Stretching zero-point energy of bromo(dimethyl)silane

Consider the 7 bonds to hydrogen of bromo(dimethyl)silane (SMILES C[SiH](C)Br), leaving out all other motion: 1 is Si–H (1.490 Å, a = 1.49 Å⁻¹); 2 and 3 are C–H (1.102 Å, a = 1.93 Å⁻¹); 4 and 5 are C–H (1.103 Å, a = 1.93 Å⁻¹); 6 and 7 are C–H (1.101 Å, a = 1.92 Å⁻¹). With Δrᵢ a bond's extension and aᵢ its Morse parameter, let xᵢ = aᵢΔrᵢ ∈ ℝ, pᵢ = −i∂/∂xᵢ and yᵢ = 1 − exp(−xᵢ). Wilson's kinetic matrix and B3LYP/def2-SVP force constants, rounded and without couplings under 0.4%, give symmetric matrices g and f. In cm⁻¹, H = p·gp + y·fy, with

p·gp = 38.5p₁² + 67.5(p₂² + p₃² + p₄² + p₅²) + 66.8(p₆² + p₇²) − 3.3(p₂p₄ + p₃p₅) − 3.2(p₂p₆ + p₃p₇ + p₄p₆ + p₅p₇),
y·fy = 32300y₁² + 35900(y₂² + y₃²) + 35400(y₄² + y₅²) + 36400(y₆² + y₇²).

Bound its lowest eigenvalue E. All claims are about this model, not about experiment.

Bounds, including any figure marked "at least", are rounded outwards (lower ones down, upper ones up); within lower bounds, ε and d·η/2 are rounded up, and the bonds' energies down. The percentages below come from the printed numbers.

Uncoupled, each bond would be a Morse oscillator with energy √(gᵢᵢfᵢᵢ) − gᵢᵢ/4, in all 1105.521 + 2·1539.804 + 2·1528.926 + 2·1542.633 = 10328.247. Since |2gᵢⱼpᵢpⱼ| ≤ ε(gᵢᵢpᵢ² + gⱼⱼpⱼ²) for ε = |gᵢⱼ|/√(gᵢᵢgⱼⱼ), and likewise for f, paying for the cross terms leaves the shares (1, 0.951, 0.951, 0.951, 0.951, 0.952, 0.952) of the gᵢᵢ and (1, 1, 1, 1, 1, 1, 1) of the fᵢᵢ. So E ≥ 1105.52 + 2·1502.01 + 2·1491.4 + 2·1505.55 = 10103.44, and with one quantum in bond 1 the next level is at least 12256.73.

Completing a square with any vector field F(x) gives p·gp ≥ div F − F·g⁻¹F. Take F = N(y − η) for a matrix N with diagonal d, so that div F = Σdᵢ(1 − yᵢ), and put η = f⁻¹d/2. What remains is a quadratic form, and

E ≥ tr N − d·η/2 whenever f − Nᵀg⁻¹N ⪰ 0.

For N = diag(1115.1, 1518.7, 1518.7, 1507.8, 1507.8, 1521.8, 1521.8) that matrix has the pivots 2.65, 1690, 1690, 1250, 1250, 4.65, 4.65, and E ≥ 10211.7 − 105.67. The choice N = √(gf) makes the matrix vanish. Its trace is half the sum of the harmonic frequencies 2230.3, 3030.9, 3030.9, 3138.3, 3138.3, 3153.1, 3153.1, which before their rounding is at least 10437.4085. It has d = (1115.15, 1556.45, 1556.45, 1545.57, 1545.57, 1559.11, 1559.11) and η = (0.0173, 0.0217, 0.0217, 0.0218, 0.0218, 0.0214, 0.0214), whose unrounded values give d·η/2 ≤ 110.4955.

From above, take the product of exp(−bᵢ(1 − mᵢ)xᵢ + bᵢyᵢ), with b = (28.96, 23.06, 23.06, 22.9, 22.9, 23.34, 23.34) and means ⟨y⟩ = m = (0.0173, 0.0217, 0.0217, 0.0218, 0.0218, 0.0214, 0.0214). Its energy is 5108.41 (kinetic) + 5109.38 (variances) + 110.46 (m·fm). Ritz's method multiplies it by polynomials in y. Each distance below is to the best opposite bound, 10326.922959 or 10326.922961, relative to the anharmonic correction 110.4955.

method | bound | distance | time
N diagonal | ≥ 10106.03 | 200% | 30 ms
N on bonds that meet (19 entries) | ≥ 10326.9130 | 0.0090% | 20 ms
N full (49 entries) | ≥ 10326.9130 | 0.0090% | 6 ms
degree 0 (1 function) | ≤ 10328.3 | 1.2% | 30 ms
degree 2 (36 functions) | ≤ 10326.943 | 0.018% | 40 ms
degree 4 (330 functions) | ≤ 10326.922991 | 2.9×10⁻⁵% | 60 ms
degree 6 (1716 functions) | ≤ 10326.922961 | 1.8×10⁻⁶% | 100 ms

Temple's inequality, with the variance 0.001891 at degree 6 and the next level's bound 12256.73, gives E ≥ 10326.922959. That beats the full N. So 10326.922959 ≤ E ≤ 10326.922961 for bromo(dimethyl)silane, and the uncoupled value is too high by at least 1.3.

Forcing some entries of N to zero, and maximizing its trace again, shows what the 5 kinds of pair with the largest |NᵢⱼNⱼᵢ| are worth; the loss is the fall in the lower bound. Couplings are relative to the geometric mean of the diagonal, and the correlation of the y's is the Ritz state's.

pairs | bonds | in g | in f | correlation | loss
(2,4) (3,5) | C–H, C–H | −0.024 | 0 | −0.012 | 75
(2,6) (3,7) | C–H, C–H | −0.024 | 0 | −0.012 | 73
(4,6) (5,7) | C–H, C–H | −0.024 | 0 | −0.012 | 73
(2,3) | C–H, C–H | 0 | 0 | 0.000 | <0.3
(4,5) | C–H, C–H | 0 | 0 | 0.000 | <0.3

For other masses, recalculate the full N, and the Ritz value at degree 6 with b and m adapted to the new g. A deuteron on bond 1 makes g₁₁ = 19.95 and 10019.140 ≤ E ≤ 10019.151. A deuteron on bond 2 makes g₂₂ = 36.37 and 9920.420 ≤ E ≤ 9920.432. A deuteron on bond 4 makes g₄₄ = 36.37 and 9923.314 ≤ E ≤ 9923.326. A deuteron on bond 6 makes g₆₆ = 35.99 and 9919.595 ≤ E ≤ 9919.607. In this model deuterium therefore prefers bond 6 (C–H), by at least 0.81 cm⁻¹.

Gaps and ratios use the printed bounds unless stated. Intermediate decimals and uncertified values are each rounded from full precision. The final lower bound is from Temple's inequality.